Exactly solvable pieces for the SU(4) Heisenberg model on the triangular kagome lattice with centred dodecagons, J = (1, 1/2, 1, 1)

SU(4) spins, each with four colours, sit on the infinite triangular kagome lattice with centred dodecagons. Its 2D cell has ten sites (A, B1 to B3, C1 to C6), and C4(−1,1) is C4 shifted by (−1,1) cells. Each cell's 30 bonds form four symmetry classes:
class 1, J₁ = 1: B1–C1, B1–C2, B1–C3, B1–C4, B2–C1, B2–C4(−1,1), B2–C5, B2–C6(−1,1), B3–C2(0,−1), B3–C3, B3–C5(0,−1), B3–C6 (making a connected net)
class 2, J₂ = 1/2: C1–C2, C1–C5, C2–C5, C3–C4, C3–C6, C4–C6 (making triangles)
class 3, J₃ = 1: A–B1, A–B1(−1,0), A–B2, A–B2(0,−1), A–B3, A–B3(−1,1) (spokes, making a connected net)
class 4, J₄ = 1: A–C1, A–C2(−1,0), A–C3, A–C4(−1,0), A–C5(0,−1), A–C6(−1,1) (spokes, making six-arm stars)
H = Σ J Pᵢⱼ counts each bond once, and Pᵢⱼ swaps two sites' colours. Bound the ground-state energy per site, e.

Decimal bounds are rounded outwards (lower ones down, upper ones up). Gaps and percentages come from the printed numbers.

Let pₖ be the mean of ⟨P⟩ over class k. The classes have 6/5, 3/5, 3/5 and 3/5 bonds per site, so e = (6/5)p₁ + (3/10)p₂ + (3/5)p₃ + (3/5)p₄. An operator inequality on a small piece, averaged over its symmetry copies, constrains p₁, p₂, p₃ and p₄ in any state. Minimizing e under such constraints gives a lower bound. A piece's sites are numbered as listed. The sum C of all swaps within a set equals Σ (column − row) over the boxes of its Young diagram, which has at most four rows, and subsets' diagrams combine by the Littlewood–Richardson rule. Diagrams are given by row lengths, in the order of the C terms.

Single bonds allow −1 ≤ p₁, p₂, p₃, p₄ ≤ 1, so e ≥ −27/10, with the optimum p = (−1, −1, −1, −1).

Stars.
(a) On the five-arm star {C1, A, B1, B2, C2, C5}, P₁₂+P₁₃+P₁₄+P₁₅+P₁₆ = C(1…6) − C(2…6) has minimum −3, at [2,2,1,1] [2,2,1] (C = −5, −2) and [3,1³] [3,1,1] (C = −3, 0), and next −2, for example at [3,2,1] [3,2] (C = 0, 2). Its bonds 1–3, 1–4 (class 1), 1–5, 1–6 (class 2) and 1–2 (class 4) give 2p₁ + 2p₂ + p₄ ≥ −3, which the last optimum's −5 violates.
(b) On the six-arm star {A, C1, C3, C2(−1,0), C4(−1,0), C5(0,−1), C6(−1,1)}, P₁₂+P₁₃+P₁₄+P₁₅+P₁₆+P₁₇ = C(1…7) − C(2…7) has minimum −3, at [2³,1] [2³] (C = −6, −3), [3,2,1,1] [3,2,1] (C = −3, 0) and [4,1³] [4,1,1] (C = 0, 3), and next −2. Its six bonds of class 4 give 6p₄ ≥ −3, which the last optimum's −6 violates.
(c) The six-arm star {B1, A, C1, C2, C3, C4, A(1,0)} has the levels of (b). Its bonds 1–3, 1–4, 1–5, 1–6 (class 1) and 1–2, 1–7 (class 3) give 4p₁ + 2p₃ ≥ −3, which the last optimum's −6 violates.
(d) On the twelve-arm star {A, B1, B2, B3, C1, C3, B1(−1,0), B2(0,−1), C2(−1,0), C4(−1,0), C5(0,−1), B3(−1,1), C6(−1,1)}, P₁₂+P₁₃+P₁₄+P₁₅+P₁₆+P₁₇+P₁₈+P₁₉+P₁,₁₀+P₁,₁₁+P₁,₁₂+P₁,₁₃ = C(1…13) − C(2…13) has minimum −3, at [4³,1] [4³] (C = 3, 6), [5,4,3,1] [5,4,3] (C = 6, 9), [5,5,2,1] [5,5,2] (C = 9, 12) and others, and next −2. Its six class-3 and six class-4 bonds give 6p₃ + 6p₄ ≥ −3, which the last optimum's −12 violates.
By (a), (b), (c) and (d), e = (3/20)(2p₁ + 2p₂ + p₄) + (1/20)(6p₄) + (9/40)(4p₁ + 2p₃) + (1/40)(6p₃ + 6p₄) ≥ −9/20 − 3/20 − 27/40 − 3/40 = −27/20, now at p = (−3/4, −1/2, 0, −1/2).

Simplices gain nothing, as p = (−3/4, −1/2, 0, −1/2) still satisfies all 3 inequalities kept for these pieces, which aren't listed here.

Complete multipartite pieces gain nothing, as p = (−3/4, −1/2, 0, −1/2) still satisfies all 4 inequalities kept for these pieces, which aren't listed here.

Pieces with weighted inner bonds gain nothing, as p = (−3/4, −1/2, 0, −1/2) still satisfies all 114 inequalities kept for these pieces, which aren't listed here.

Trial states give upper bounds.
A group of n sites, antisymmetrized in n colours, has P = −1 inside. Between groups of n and m sites with s colours in common, ⟨P⟩ = s/(nm).
Colour {A, B2(0,−1), C5(0,−1)} with 1,2,3, {B1, C1, C2} with 1,3,4, {B3, C3, C6} with 1,2,4 and {C4} with 4, and repeat in every cell. Then p₁ = (5 × (−1) + 0 + 5 × 2/9 + 1/3)/12 = −8/27, p₂ = (2 × (−1) + 2 × 2/9 + 2 × 1/3)/6 = −4/27, p₃ = (−1 + 4 × 2/9 + 1/3)/6 = 1/27 and p₄ = (−1 + 0 + 4 × 2/9)/6 = −1/54, so e ≤ −7/18 < −0.3888.
Colour {A, C2(−1,0), B3(−1,1), C6(−1,1)} with 1,2,3,4, {B1, C3, C4} with 1,2,4 and {B2, C1, C5} with 1,2,3, and repeat in every cell. Then p₁ = (6 × (−1) + 2 × 2/9 + 4 × 1/4)/12 = −41/108, p₂ = (2 × (−1) + 4 × 1/4)/6 = −1/6, p₃ = (−1 + 5 × 1/4)/6 = 1/24 and p₄ = (2 × (−1) + 4 × 1/4)/6 = −1/6, so e ≤ −209/360 < −0.5805.
Random colours have e = 27/40, and the second state gains 113/90 on that.

Each row keeps the pieces above it, except in the last column. Gaps run from the exact fractions above to the −209/360 of the second state, relative to that gain.
pieces added | inequalities kept for these pieces (the strongest for each left side) | e ≥ | gap | e ≥ from these and single bonds
single bonds | 8 | −2.7000 | 169% | −2.7000
stars | 24 | −1.3500 | 61% | −1.3500
simplices | 3 | −1.3500 | 61% | −2.7000
complete multipartite pieces | 4 | −1.3500 | 61% | −2.7000
pieces with weighted inner bonds | 114 | −1.3500 | 61% | −2.7000
Of the inequalities kept in all rows together, 141 aren't printed above, as no bound in the table needs them.

So −1.3500 ≤ e ≤ −0.5805. The second state leaves slack 47/27 in (a), 2 in (b), 169/108 in (c) and 9/4 in (d). Multiplied by 3/20, 1/20, 9/40 and 1/40, that is 34%, 13%, 46% and 7% of the gap of 277/360. With e ≤ −209/360, the inequalities above force p₁ ≤ 0.017; p₄ ≥ −0.500.

Varying J₂ alone needs no new inequality. The bound is then a broken line:
J₂ | optimal p | e ≥
0 to 1 | (−3/4, −1/2, 0, −1/2) | −6/5 − (3/10)J₂
1 to 2 | (−1/2, −1, −1/2, 0) | −9/10 − (3/5)J₂